Lattice gas on the Cairo pentagonal lattice, with a hard core, V₅, V₆, ε_A and ε_B

The infinite Cairo pentagonal lattice has sites (0,0), (4,4) of type A and (1,−3), (−3,−1), (3,1), (−1,3) of type B, repeated with periods (8,0) and (0,8), with metric R² = x² + y². Each site has an occupation n = 0 or 1, and H = Σ V nᵢnⱼ, counting each pair once, with couplings labelled by symmetry class. No two particles may form a pair of class 1, 2, 3 or 4. A particle also costs ε_A on type A and ε_B on type B.

class | R² | example | pairs per site
1 | 8 | (5,−1) to (3,1), B–B | 1/3
2 | 10 | (0,0) to (3,1), A–B | 4/3
3 | 20 | (3,1) to (−1,3), B–B | 4/3
4 | 26 | (0,0) to (1,5), A–B | 4/3
5 | 32 | (0,0) to (4,4), A–A | 2/3
6 | 40 | (−3,−1) to (3,1), B–B | 2/3

Bound the least energy per site E₀ at each density θ from 0 to close packing, for (V₅, V₆, ε_A, ε_B) = (4, 2, 1, 0), (20, 12, 0, 7), (20, 5, 8, 0) and (3, −1, 0, 1).

With spatial averages θ = ⟨n⟩ and P = ⟨nᵢnⱼ⟩, the energy per site is E = (2/3)V₅P₅ + (2/3)V₆P₆ + (1/3)ε_A θ_A + (2/3)ε_B θ_B. An inequality that holds in every state of a small cluster can be averaged over all the cluster's symmetry images. That makes it a linear constraint on these moments in any configuration, periodic or not. Below, a, b, c, … are the values on a cluster's sites, in order, and brackets give the classes of their pairs. Coexisting domains of two structures attain the chord between their points (θ, E). Kanamori's method proves a chord to be E₀ by writing E minus the chord as a sum of nonnegative terms. Overall θ = (θ_A + 2θ_B)/3.

For (4, 2, 1, 0), E = (1/3)θ_A + (8/3)P₅ + (4/3)P₆. A search of periodic cells suggests these structures, with moments (θ_A, θ_B, P₅, P₆):
I: the empty lattice; (0, 0, 0, 0); θ = 0, E = 0
II: particles only where x ≡ 1 mod 8 (6-site cell); (0, 1/4, 0, 0); θ = 1/6, E = 0
III: particles only where y ≡ 0, 7, 13 mod 20 (30-site cell); (1/5, 1/5, 0, 0); θ = 1/5, E = 1/15
IV: particles only where y ≡ 1 mod 6 (18-site cell); (0, 1/3, 0, 1/6); θ = 2/9, E = 2/9
V: particles on type A and vacancies on type B; (1, 0, 1, 0); θ = 1/3, E = 3

Chord I–II is exact, as E = (1/3)θ_A + (8/3)P₅ + (4/3)P₆ ≥ 0.
On the centred square a (1,−3), b (−3,−1), c (0,0), d (3,1), e (−1,3) [types BBABB; ab, ac, ad, bc, be, cd, ce, de excluded; ae, bd in class 6], the integer N = a+b+c+d+e has ⟨N⟩ = θ_A + 4θ_B and ⟨N²⟩ = θ_A + 4θ_B + 4P₆, so (N−1)(N−2) ≥ 0 gives L₁ = 1 − θ_A − 4θ_B + 2P₆ ≥ 0.
Chord II–III is exact, as E − (2θ − 1/3) = (1/3)L₁ + (8/3)P₅ + (2/3)P₆ ≥ 0.
On the 5-site cluster a (0,0), b (3,1), c (−1,3), d (4,4), e (1,5) [types ABBAB; ab, ac, ae, bc, bd, be, cd, ce, de excluded; ad in 5], N = a+b+c+d+e has ⟨N⟩ = 2θ_A + 3θ_B and ⟨N²⟩ = 2θ_A + 3θ_B + 2P₅, so (N−1)(N−2) ≥ 0 gives L₂ = 1 − 2θ_A − 3θ_B + P₅ ≥ 0.
Chord III–IV is exact, as E − (7θ − 4/3) = (2/3)L₁ + (2/3)L₂ + 2P₅ ≥ 0.
On (0,0), (4,4) [types AA; in class 5], L₃ = ⟨b(1−a)⟩ = θ_A − P₅ ≥ 0.
Chord IV–V is exact, as E − (25θ − 16/3) = (2/3)L₁ + (14/3)L₂ + 2L₃ ≥ 0.
Also 1/3 − θ = (2/9)L₂ + (1/9)L₃ + (1/9)(1 − P₅), so V is close-packed.

So at chemical potential μ the ground state has θ = 1/6 for 0 < μ < 2, θ = 1/5 for 2 < μ < 7 and θ = 2/9 for 7 < μ < 25. A linear program at fixed θ also bounds E₀, starting from the range that the one-site moments leave each term alone (Fréchet's inequalities). The table gives its bound at the θ of II, III, IV and V as larger clusters are admitted, and the worst gap there, relative to |E| = 3 of V.

θ | 1/6 | 1/5 | 2/9 | 1/3 | gap
each term alone (Fréchet) | 0 | 0 | 0 | 0 | 100%
plus L on ≤ 5 sites | 0 | 1/15 | 2/9 | 3 | 0

For (20, 12, 0, 7), E = (14/3)θ_B + (40/3)P₅ + 8P₆. The candidates are:
I: θ = 0, E = 0
VI: particles only where x ≡ 4 mod 8 (6-site cell); (1/2, 0, 0, 0); θ = 1/6, E = 0
III: θ = 1/5, E = 14/15
IV: θ = 2/9, E = 26/9
V: θ = 1/3, E = 40/3

Chord I–VI is exact, as E = (14/3)θ_B + (40/3)P₅ + 8P₆ ≥ 0.
Chord VI–III is exact, as E − (28θ − 14/3) = (14/3)L₂ + (26/3)P₅ + 8P₆ ≥ 0.
Chord III–IV is exact, as E − (88θ − 50/3) = 4L₁ + (38/3)L₂ + (2/3)P₅ ≥ 0.
Chord IV–V is exact, as E − (94θ − 18) = 4L₁ + 14L₂ + (2/3)L₃ ≥ 0.
So θ = 1/6 for 0 < μ < 28, θ = 1/5 for 28 < μ < 88 and θ = 2/9 for 88 < μ < 94. At θ = 1/3 the linear program's bound, with Fréchet's inequalities always kept, drops from 40/3 to 19/6 without L₂. No other single L matters there.

For (20, 5, 8, 0), E = (8/3)θ_A + (40/3)P₅ + (10/3)P₆. The candidates are:
I: θ = 0, E = 0
II: θ = 1/6, E = 0
IV: θ = 2/9, E = 5/9
V: θ = 1/3, E = 16

Chord I–II is exact, as E = (8/3)θ_A + (40/3)P₅ + (10/3)P₆ ≥ 0.
Chord II–IV is exact, as E − (10θ − 5/3) = (5/3)L₁ + θ_A + (40/3)P₅ ≥ 0.
Chord IV–V is exact, as E − (139θ − 91/3) = (5/3)L₁ + (86/3)L₂ + (46/3)L₃ ≥ 0.
So θ = 1/6 for 0 < μ < 10 and θ = 2/9 for 10 < μ < 139. At θ = 1/3 the linear program's bound drops from 16 to 5/3 without L₂. No other single L matters there.

For (3, −1, 0, 1), E = (2/3)θ_B + 2P₅ − (2/3)P₆. The candidates are:
I: θ = 0, E = 0
VI: θ = 1/6, E = 0
IV: θ = 2/9, E = 1/9
V: θ = 1/3, E = 2

On (−3,−1), (3,1) [types BB; in class 6], L₄ = ⟨a(1−b)⟩ = θ_B − P₆ ≥ 0.
Chord I–VI is exact, as E = (2/3)L₄ + 2P₅ ≥ 0.
On a (1,−3), b (5,−1), c (0,0), d (3,1), e (−1,3), f (4,4), g (1,5) [types BBABBAB], add these lines, whose means follow the arrows:
  −(c + f) → −2θ_A
  e − (b + d + g) → −2θ_B
  cf → P₅
  −2ae → −2P₆
  bg − be → 0, in a further class 7, with R² = 52
Over 14 allowed states the least sum is −1, so L₅ = 1 − 2θ_A − 2θ_B + P₅ − 2P₆ ≥ 0.
Chord VI–IV is exact, as E − (2θ − 1/3) = (1/3)L₅ + (5/3)P₅ ≥ 0.
Chord IV–V is exact, as E − (17θ − 11/3) = (5/3)L₁ + 2L₅ ≥ 0.
So θ = 1/6 for 0 < μ < 2 and θ = 2/9 for 2 < μ < 17.

The searches whose results were kept took 0.03 s, with candidate clusters and inequalities already listed.